Li₄Be¹⁵⁺ as an even chain of five: a lower bound from the local energy, built term by term

An electron moves around these fixed nuclei, with positions (x, y, z) in bohr:
  1: charge 4 at (0, 0, −0.785)
  2: charge 3 at (0, 0, −0.285)
  3: charge 3 at (0, 0, 0.215)
  4: charge 3 at (0, 0, 0.715)
  5: charge 3 at (0, 0, 1.215)
E is the ground-state energy. In atomic units, without the constant repulsion between the nuclei, H = −∇²/2 + V, where V is the sum over the nuclei of −(charge)/(distance from the nucleus). Write Δ for ∇².
A variational calculation with many Gaussians gives E ≈ −24.14 (computed). The task is to prove a lower bound without a basis set.

Terms that are alike share a coefficient, and are written as sums:
  Σ is over all the nuclei
  Σ_A is over nucleus 1
  Σ_B is over nucleus 2
  Σ_C is over nucleus 3
  Σ_D is over nucleus 4
  Σ_F is over nucleus 5
  Σ_K is over the pair (1, 2), 0.50 apart
  Σ_L is over the pair (2, 3), 0.50 apart
  Σ_M is over the pair (3, 4), 0.50 apart
  Σ_N is over the pair (4, 5), 0.50 apart
Inside a sum, a is the electron's distance from the first nucleus and b from the second. So |∇a| = 1 and Δa = 2/a, and c = ∇a·∇b is the cosine of the angle between the directions to the two nuclei. Also r² = x² + y² + z².

The local energy of φ = exp(−S) is
  W = Hφ/φ = V + ΔS/2 − |∇S|²/2.
For any state ψ, integration by parts gives ⟨ψ|H − W|ψ⟩ = ∫|∇ψ − ψ∇φ/φ|²/2 ≥ 0, so E ≥ inf W (Barta's inequality). Here S must be finite inside the region. It may have cusps, but no kink across a surface, which would add a delta function to W. W is concave in the coefficients of S, so optimizing them is a convex problem with one constraint for each configuration, and only a few constraints are active. Adding a multiple of f to S changes W at the rate Δf/2 − ∇S·∇f. It can raise the best bound by at most its coefficient times the sum of these rates, weighted by the active constraints' Lagrange multipliers. Limits are for ε → 0⁺. Where W diverges, the constraint is that its leading coefficient is not negative, and the rates are those of that coefficient. The rates use the printed coefficients. Multipliers and optimized values are only computed. The multipliers add up to 1, apart from those where W diverges, and negligible ones are left out. “Proved” means that W ≥ the bound was verified for all configurations by interval arithmetic on boxes, with 1/r as a coordinate far away, and with each pole bounded through its coefficient. Proved bounds are rounded down, and the gaps and their percentages come from the bounds and E as printed.

Start with S = α Σ_A(a) + β Σ_B(a) + γ Σ_C(a) + δ Σ_D(a) + η Σ_F(a), a product of orbitals on all the nuclei. W's poles at the nuclei must not be negative, so α ≥ 4, β ≥ 3, γ ≥ 3, δ ≥ 3 and η ≥ 3. But far away all the ∇a are parallel, so |∇S|² tends to at least 256, and the best bound is only −128. S needs each cusp only near its own nucleus.

Each new term comes from a scan of simple ones, with additive constants sized from the variational calculation. Every candidate in turn is added, with all the coefficients roughly optimized, and one is picked by how close its bound comes to the computed E, with a penalty for a long formula. The other candidates shown are sampled afterwards, favouring those that gain, but leaving out any that beat it or nearly tie. Pairs of the candidates shown are tried too, though some may be skipped. A pair is kept only if it looks clearly better than those tried that include the term picked and have no tiny coefficient. The search also tries dropping a term that it added earlier, or changing any additive constant in it. These tries are reported only when they are adopted.

Round 1. About 450 candidates are tried for a term ζf, including these:
  f = Σ_K(1/(a² + b²)), Δf = Σ_K(−12/(a² + b²)² + 8a²/(a² + b²)³ + 8b²/(a² + b²)³ + 16abc/(a² + b²)³).
  f = Σ_L(ab/(0.1 + a + b)), Δf = Σ_L(2a/(b(0.1 + a + b)) + 2b/(a(0.1 + a + b)) + 2c/(0.1 + a + b) − 2a(2 + c)/(0.1 + a + b)² − 2b(2 + c)/(0.1 + a + b)² + 4ab(1 + c)/(0.1 + a + b)³).
  f = Σ_A(a²/(1 + a)), Δf = Σ_A(6/(1 + a) − 6a/(1 + a)² + 2a²/(1 + a)³).
  f = Σ_M((a − b)⁴), Δf = Σ_M(8(a − b)³/a − 8(a − b)³/b + 24(1 − c)(a − b)²).
  f = ln(Σ(exp(−3a))), for which, with m for the sum, ∇m = Σ((−3 exp(−3a))∇a), Δm = Σ((9 − 6/a) exp(−3a)) and Δf = Δm/m − |∇m|²/m².
With all the coefficients optimized again:
  f | best ζ | bound
  Σ_K(1/(a² + b²)) | no gain (meaning under about 1% of what is left to gain)
  Σ_L(ab/(0.1 + a + b)) | 6.9 | −51.1
  Σ_A(a²/(1 + a)) | −0.010 | −127.9
  Σ_M((a − b)⁴) | −5.8 | −69.9
  ln(Σ(exp(−3a))) | −1.5 | −24.9
Keep ln(Σ(exp(−3a))), so that S = α Σ_A(a) + β Σ_B(a) + γ Σ_C(a) + δ Σ_D(a) + η Σ_F(a) + ζ ln(Σ(exp(−3a))).
With ζ = −1.5, η = −0.3, δ = 0.8, γ = 0.24, β = 0.02 and α = 0.67, E ≥ −24.96 is proved, which leaves a gap of 0.82 to the computed E.
At the optimum, the active constraints are:
  (1) (0.23, 0, 0.23), 0.23 from nucleus 3: multiplier 0.83
  (2) (0, 0, −0.92), 0.14 from nucleus 1: multiplier 0.09
  (3) (0.07, 0, −0.28), 0.070 from nucleus 2: multiplier 0.05
  (4) (0.16, 0, 0.85), 0.21 from nucleus 4: multiplier 0.03

Round 2. About 390 candidates are tried for a term κf, including these:
  f = Σ_C(√(0.03 + a²)), Δf = Σ_C(3/√(0.03 + a²) − a²/((0.03 + a²)√(0.03 + a²))).
  f = Σ_C(√(0.3 + a²)), Δf = Σ_C(3/√(0.3 + a²) − a²/((0.3 + a²)√(0.3 + a²))).
  f = Σ_L(ln(a + b)), Δf = Σ_L(2/(a(a + b)) + 2/(b(a + b)) − 2(1 + c)/(a + b)²).
  f = ln(Σ_A(exp(−4a)) + Σ_B(exp(−4a)) + Σ_C(exp(−4a)) + 0.2 Σ_D(exp(−4a)) + Σ_F(exp(−4a))).
  f = Σ_M(a/(a + b)), Δf = Σ_M(2/(a(a + b)) − 2(2 + c)/(a + b)² − 2a/(b(a + b)²) + 4a(1 + c)/(a + b)³).
  f = Σ_K(ln(0.3 + (a − b)²)), Δf = Σ_K(4(a − b)/(a(0.3 + (a − b)²)) − 4(a − b)/(b(0.3 + (a − b)²)) + 4(1 − c)/(0.3 + (a − b)²) + 8(a − b)²(c − 1)/(0.3 + (a − b)²)²).
  f = ln(Σ_A(exp(−5a)) + 0.7 Σ_B(exp(−5a)) + Σ_C(exp(−5a)) + Σ_D(exp(−5a)) + Σ_F(exp(−5a))).
With all the coefficients optimized again:
  f | rates at (1), (2), (3), (4) | weighted sum | best κ | bound
  Σ_C(√(0.03 + a²)) | 1.0, −5.0, 1.5, −1.8 | 0.40 | 0.43 | −24.85
  Σ_C(√(0.3 + a²)) | 0.92, −4.5, 1.3, −1.2 | 0.39 | 0.97 | −24.68
  Σ_L(ln(a + b)) | −1.8, −6.0, 19, −3.0 | −1.2 | −0.084 | −24.88
  ln(Σ_A(exp(−4a)) + Σ_B(exp(−4a)) + Σ_C(exp(−4a)) + 0.2 Σ_D(exp(−4a)) + Σ_F(exp(−4a))) | 0.87, −2.7, −31, −0.72 | −1.1 | −0.24 | −24.76
  Σ_M(a/(a + b)) | −0.66, −0.34, 0.20, 0.20 | −0.56 | −0.18 | −24.87
  Σ_K(ln(0.3 + (a − b)²)) | −0.21, −11, −16, −0.26 | −2.0 | −0.11 | −24.82
  ln(Σ_A(exp(−5a)) + 0.7 Σ_B(exp(−5a)) + Σ_C(exp(−5a)) + Σ_D(exp(−5a)) + Σ_F(exp(−5a))) | 1.6, −5.6, −38, 0.55 | −1.1 | −0.12 | −24.85
Keep Σ_C(√(0.3 + a²)), so that S = α Σ_A(a) + β Σ_B(a) + γ Σ_C(a) + δ Σ_D(a) + η Σ_F(a) + ζ ln(Σ(exp(−3a))) + κ Σ_C(√(0.3 + a²)).
With κ = 1, ζ = −1.65, η = −0.2, δ = 0.2, γ = −0.13, β = −0.2 and α = 0.53, E ≥ −24.7 is proved, which leaves a gap of 0.56.
At the optimum, the active constraints are:
  (1) (0.219, 0, −0.276), 0.22 from nucleus 2: multiplier 0.74
  (2) (0, 0, −1.02), 0.24 from nucleus 1: multiplier 0.08
  (3) (0.04, 0, 0.3), 0.094 from nucleus 3: multiplier 0.07
  (4) (0.35, 0, 0.26), 0.35 from nucleus 3: multiplier 0.06
  (5) (0, 0, 0.85), 0.14 from nucleus 4: multiplier 0.05

Round 3. About 380 candidates are tried for a term νf, including these:
  f = ln(Σ_A(exp(−3a)) + 0.2 Σ_B(exp(−3a)) + Σ_C(exp(−3a)) + Σ_D(exp(−3a)) + Σ_F(exp(−3a))).
  f = ln(Σ_A(exp(−5a)) + Σ_B(exp(−5a)) + Σ_C(exp(−5a)) + Σ_D(exp(−5a)) + 0.03 Σ_F(exp(−5a))).
  f = Σ_K((a − b)³), Δf = Σ_K(−6a²/b + 30a + 6b²/a − 30b − 12ac + 12bc).
  f = Σ_M(a/(0.3 + b)), Δf = Σ_M(2/(a(0.3 + b)) − 2a/(b(0.3 + b)²) − 2c/(0.3 + b)² + 2a/(0.3 + b)³).
  f = ln(Σ_A(exp(−3a)) + Σ_B(exp(−3a)) + 0.2 Σ_C(exp(−3a)) + Σ_D(exp(−3a)) + Σ_F(exp(−3a))).
  f = Σ_K(ln(a² + b²)), Δf = Σ_K(12/(a² + b²) − 4a²/(a² + b²)² − 4b²/(a² + b²)² − 8abc/(a² + b²)²).
With all the coefficients optimized again:
  f | rates at (1), (2), (3), (4), (5) | weighted sum | best ν | bound
  ln(Σ_A(exp(−3a)) + 0.2 Σ_B(exp(−3a)) + Σ_C(exp(−3a)) + Σ_D(exp(−3a)) + Σ_F(exp(−3a))) | 2.3, 6.4, −15, 4.6, −7.5 | 1.1 | 0.16 | −24.54
  ln(Σ_A(exp(−5a)) + Σ_B(exp(−5a)) + Σ_C(exp(−5a)) + Σ_D(exp(−5a)) + 0.03 Σ_F(exp(−5a))) | 0.75, 10, −28, 9.4, −17 | −0.89 | −0.12 | −24.59
  Σ_K((a − b)³) | 1.1, 2.2, −0.56, 0.23, −0.20 | 0.95 | 0.23 | −24.53
  Σ_M(a/(0.3 + b)) | −0.24, −1.0, 12, −1.5, −15 | −0.26 | no gain
  ln(Σ_A(exp(−3a)) + Σ_B(exp(−3a)) + 0.2 Σ_C(exp(−3a)) + Σ_D(exp(−3a)) + Σ_F(exp(−3a))) | −0.18, 7.2, −6.3, 5.2, −8.8 | −0.13 | no gain
  Σ_K(ln(a² + b²)) | 1.1, −15, −3.9, −3.2, −4.4 | −1.1 | −0.019 | −24.67
Keep Σ_K((a − b)³), so that S = α Σ_A(a) + β Σ_B(a) + γ Σ_C(a) + δ Σ_D(a) + η Σ_F(a) + ζ ln(Σ(exp(−3a))) + κ Σ_C(√(0.3 + a²)) + ν Σ_K((a − b)³).
With ν = 0.24, κ = 1.1, ζ = −1.65, η = −0.2, δ = 0.2, γ = −0.156, β = −0.073 and α = 0.27, E ≥ −24.54 is proved, which leaves a gap of 0.40.
At the optimum, the active constraints are:
  (1) (0.29, 0, −0.37), 0.30 from nucleus 2: multiplier 0.57
  (2) (0.14, 0, 0.27), 0.15 from nucleus 3: multiplier 0.2
  (3) (0, 0, −0.19), 0.095 from nucleus 2: multiplier 0.09
  (4) (0.05, 0, 0.85), 0.14 from nucleus 4: multiplier 0.06
  (5) (0.14, 0, −0.95), 0.22 from nucleus 1: multiplier 0.05
  (6) (0.32, 0, 0.25), 0.32 from nucleus 3: multiplier 0.03

Round 4. About 370 candidates are tried for a term τf, including these:
  f = Σ_M((a − b)³), Δf = Σ_M(−6a²/b + 30a + 6b²/a − 30b − 12ac + 12bc).
  f = ln(Σ_A(exp(−2a)) + Σ_B(exp(−2a)) + Σ_C(exp(−2a)) + 0.1 Σ_D(exp(−2a)) + Σ_F(exp(−2a))).
  f = ln(Σ_A(exp(−3a)) + 5 Σ_B(exp(−3a)) + Σ_C(exp(−3a)) + Σ_D(exp(−3a)) + Σ_F(exp(−3a))).
  f = z²/(0.1 + r²)², Δf = 2/(0.1 + r²)² − 28z²/(0.1 + r²)³ + 24r²z²/(0.1 + r²)⁴.
  f = Σ_F(√(0.3 + a²)), Δf = Σ_F(3/√(0.3 + a²) − a²/((0.3 + a²)√(0.3 + a²))).
With all the coefficients optimized again:
  f | rates at (1), (2), (3), (4), (5), (6) | weighted sum | best τ | bound
  Σ_M((a − b)³) | −0.078, −1.7, 1.0, −3.7, 0.12, −0.90 | −0.54 | −0.17 | −24.48
  ln(Σ_A(exp(−2a)) + Σ_B(exp(−2a)) + Σ_C(exp(−2a)) + 0.1 Σ_D(exp(−2a)) + Σ_F(exp(−2a))) | 2.0, −3.0, −9.5, −2.5, 4.5, 2.4 | −0.17 | −0.39 | −24.50
  ln(Σ_A(exp(−3a)) + 5 Σ_B(exp(−3a)) + Σ_C(exp(−3a)) + Σ_D(exp(−3a)) + Σ_F(exp(−3a))) | 2.9, −1.8, −23, −4.7, 8.6, 4.3 | −0.5 | −0.18 | −24.49
  z²/(0.1 + r²)² | 4.1, −42, −84, 3.4, 6.6, 8.5 | −13 | −0.0014 | −24.51
  Σ_F(√(0.3 + a²)) | −0.96, 1.4, 2.4, 3.7, −4.5, 0.14 | −0.05 | −0.47 | −24.51
Keep Σ_M((a − b)³), so that S = α Σ_A(a) + β Σ_B(a) + γ Σ_C(a) + δ Σ_D(a) + η Σ_F(a) + ζ ln(Σ(exp(−3a))) + κ Σ_C(√(0.3 + a²)) + ν Σ_K((a − b)³) + τ Σ_M((a − b)³).
With τ = −0.2, ν = 0.23, κ = 0.9, ζ = −1.62, η = −0.04, δ = −0.05, γ = 0.007, β = 0.05 and α = 0.27, E ≥ −24.49 is proved, which leaves a gap of 0.35.
At the optimum, the active constraints are:
  (1) (0.28, 0, −0.37), 0.29 from nucleus 2: multiplier 0.43
  (2) (0, 0, −0.11), 0.18 from nucleus 2: multiplier 0.19
  (3) (0.21, 0, 0.31), 0.23 from nucleus 3: multiplier 0.17
  (4) (0.15, 0, 0.8), 0.17 from nucleus 4: multiplier 0.11
  (5) (0.11, 0, −0.93), 0.18 from nucleus 1: multiplier 0.1
  (6) (ε, 0, 0.215), on nucleus 3: εW → γ − 1.94ζ + 0.75τ − 3 (to three digits), multiplier 0.11

Round 5. About 360 candidates are tried for a term ξf, including these:
  f = Σ_N(ab/(0.3 + a + b)), Δf = Σ_N(2a/(b(0.3 + a + b)) + 2b/(a(0.3 + a + b)) + 2c/(0.3 + a + b) − 2a(2 + c)/(0.3 + a + b)² − 2b(2 + c)/(0.3 + a + b)² + 4ab(1 + c)/(0.3 + a + b)³).
  f = Σ_L(b/(0.3 + a)), Δf = Σ_L(2/(b(0.3 + a)) − 2b/(a(0.3 + a)²) − 2c/(0.3 + a)² + 2b/(0.3 + a)³).
  f = Σ_L(ln(a + b)).
  f = Σ_K(ln(a + b)), Δf = Σ_K(2/(a(a + b)) + 2/(b(a + b)) − 2(1 + c)/(a + b)²).
  f = Σ_M((a − b)⁴).
  f = Σ_N(ab/(a + b)), Δf = Σ_N(2a/(b(a + b)) + 2b/(a(a + b)) + 2c/(a + b) − 2a(2 + c)/(a + b)² − 2b(2 + c)/(a + b)² + 4ab(1 + c)/(a + b)³).
  f = ln(Σ_A(exp(−2a)) + Σ_B(exp(−2a)) + Σ_C(exp(−2a)) + Σ_D(exp(−2a)) + 0.03 Σ_F(exp(−2a))).
With all the coefficients optimized again:
  f | rates at (1), (2), (3), (4), (5), (6) | weighted sum | best ξ | bound
  Σ_N(ab/(0.3 + a + b)) | −0.51, 1.0, 0.71, 0.47, −2.4, 0 | −0.097 | −1.0 | −24.42
  Σ_L(b/(0.3 + a)) | 0.66, 9.0, 0.47, −0.61, 0.54, 1.2 | 2.2 | 0.015 | −24.45
  Σ_L(ln(a + b)) | −3.63, 17.6, −1.92, −2.27, −5.23, 2.00 | 0.90 | 0.044 | −24.46
  Σ_K(ln(a + b)) | −2.1, 3.5, −1.3, −1.5, −7.6, 0 | −1.4 | −0.064 | −24.41
  Σ_M((a − b)⁴) | 0.053, −0.93, 0.61, −0.33, −0.096, −0.50 | −0.15 | −0.065 | −24.47
  Σ_N(ab/(a + b)) | −0.52, 1.0, 0.71, 0.21, −2.4, 0 | −0.13 | −0.59 | −24.42
  ln(Σ_A(exp(−2a)) + Σ_B(exp(−2a)) + Σ_C(exp(−2a)) + Σ_D(exp(−2a)) + 0.03 Σ_F(exp(−2a))) | 1.8, −5.2, −0.066, −1.1, 3.4, −1.1 | −0.13 | −0.73 | −24.45
Keep Σ_K(ln(a + b)), so that S = α Σ_A(a) + β Σ_B(a) + γ Σ_C(a) + δ Σ_D(a) + η Σ_F(a) + ζ ln(Σ(exp(−3a))) + κ Σ_C(√(0.3 + a²)) + ν Σ_K((a − b)³) + τ Σ_M((a − b)³) + ξ Σ_K(ln(a + b)).
With ξ = −0.064, τ = −0.17, ν = 0.25, κ = 1.1, ζ = −1.652, η = 0.04, δ = −0.16, γ = −0.078, β = 0.05 and α = 0.31, E ≥ −24.42 is proved, which leaves a gap of 0.28.
At the optimum, the active constraints with the largest multipliers, apart from those where W diverges, are:
  (1) (0.33, 0, 0.31), 0.34 from nucleus 3: multiplier 0.33
  (2) (0.23, 0, −0.42), 0.27 from nucleus 2: multiplier 0.18
  (3) (0, 0, −0.11), 0.18 from nucleus 2: multiplier 0.14
  (4) (0.17, 0, 0.34), 0.21 from nucleus 3: multiplier 0.13

Round 6. About 360 candidates are tried for a term θf, including these:
  f = Σ_N(ab/(0.1 + a + b)), Δf = Σ_N(2a/(b(0.1 + a + b)) + 2b/(a(0.1 + a + b)) + 2c/(0.1 + a + b) − 2a(2 + c)/(0.1 + a + b)² − 2b(2 + c)/(0.1 + a + b)² + 4ab(1 + c)/(0.1 + a + b)³).
  f = ln(Σ_A(exp(−4a)) + Σ_B(exp(−4a)) + Σ_C(exp(−4a)) + Σ_D(exp(−4a)) + 5 Σ_F(exp(−4a))).
  f = Σ_M(b/(0.1 + a)), Δf = Σ_M(2/(b(0.1 + a)) − 2b/(a(0.1 + a)²) − 2c/(0.1 + a)² + 2b/(0.1 + a)³).
  f = Σ_D(√(0.03 + a²)), Δf = Σ_D(3/√(0.03 + a²) − a²/((0.03 + a²)√(0.03 + a²))).
  f = Σ_N(ln(0.3 + (a − b)²)), Δf = Σ_N(4(a − b)/(a(0.3 + (a − b)²)) − 4(a − b)/(b(0.3 + (a − b)²)) + 4(1 − c)/(0.3 + (a − b)²) + 8(a − b)²(c − 1)/(0.3 + (a − b)²)²).
With all the coefficients optimized again:
  f | best θ | bound
  Σ_N(ab/(0.1 + a + b)) | −0.73 | −24.382
  ln(Σ_A(exp(−4a)) + Σ_B(exp(−4a)) + Σ_C(exp(−4a)) + Σ_D(exp(−4a)) + 5 Σ_F(exp(−4a))) | 0.33 | −24.342
  Σ_M(b/(0.1 + a)) | −0.00086 | −24.402
  Σ_D(√(0.03 + a²)) | 0.17 | −24.399
  Σ_N(ln(0.3 + (a − b)²)) | 0.16 | −24.394
Keep ln(Σ_A(exp(−4a)) + Σ_B(exp(−4a)) + Σ_C(exp(−4a)) + Σ_D(exp(−4a)) + 5 Σ_F(exp(−4a))), so that S = α Σ_A(a) + β Σ_B(a) + γ Σ_C(a) + δ Σ_D(a) + η Σ_F(a) + ζ ln(Σ(exp(−3a))) + κ Σ_C(√(0.3 + a²)) + ν Σ_K((a − b)³) + τ Σ_M((a − b)³) + ξ Σ_K(ln(a + b)) + θ ln(Σ_A(exp(−4a)) + Σ_B(exp(−4a)) + Σ_C(exp(−4a)) + Σ_D(exp(−4a)) + 5 Σ_F(exp(−4a))).
With θ = 0.33, ξ = −0.11, τ = −0.19, ν = 0.27, κ = 1, ζ = −2.194, η = 0.415, δ = −0.581, γ = −0.125, β = 0.082 and α = 0.264, E ≥ −24.35 is proved, which leaves a gap of 0.21.

In all, S = 0.264 Σ_A(a) + 0.082 Σ_B(a) − 0.125 Σ_C(a) − 0.581 Σ_D(a) + 0.415 Σ_F(a) − 2.194 ln(Σ(exp(−3a))) + Σ_C(√(0.3 + a²)) + 0.27 Σ_K((a − b)³) − 0.19 Σ_M((a − b)³) − 0.11 Σ_K(ln(a + b)) + 0.33 ln(Σ_A(exp(−4a)) + Σ_B(exp(−4a)) + Σ_C(exp(−4a)) + Σ_D(exp(−4a)) + 5 Σ_F(exp(−4a)))
gives E ≥ −24.35. The gap is 0.87% of the binding energy, −E.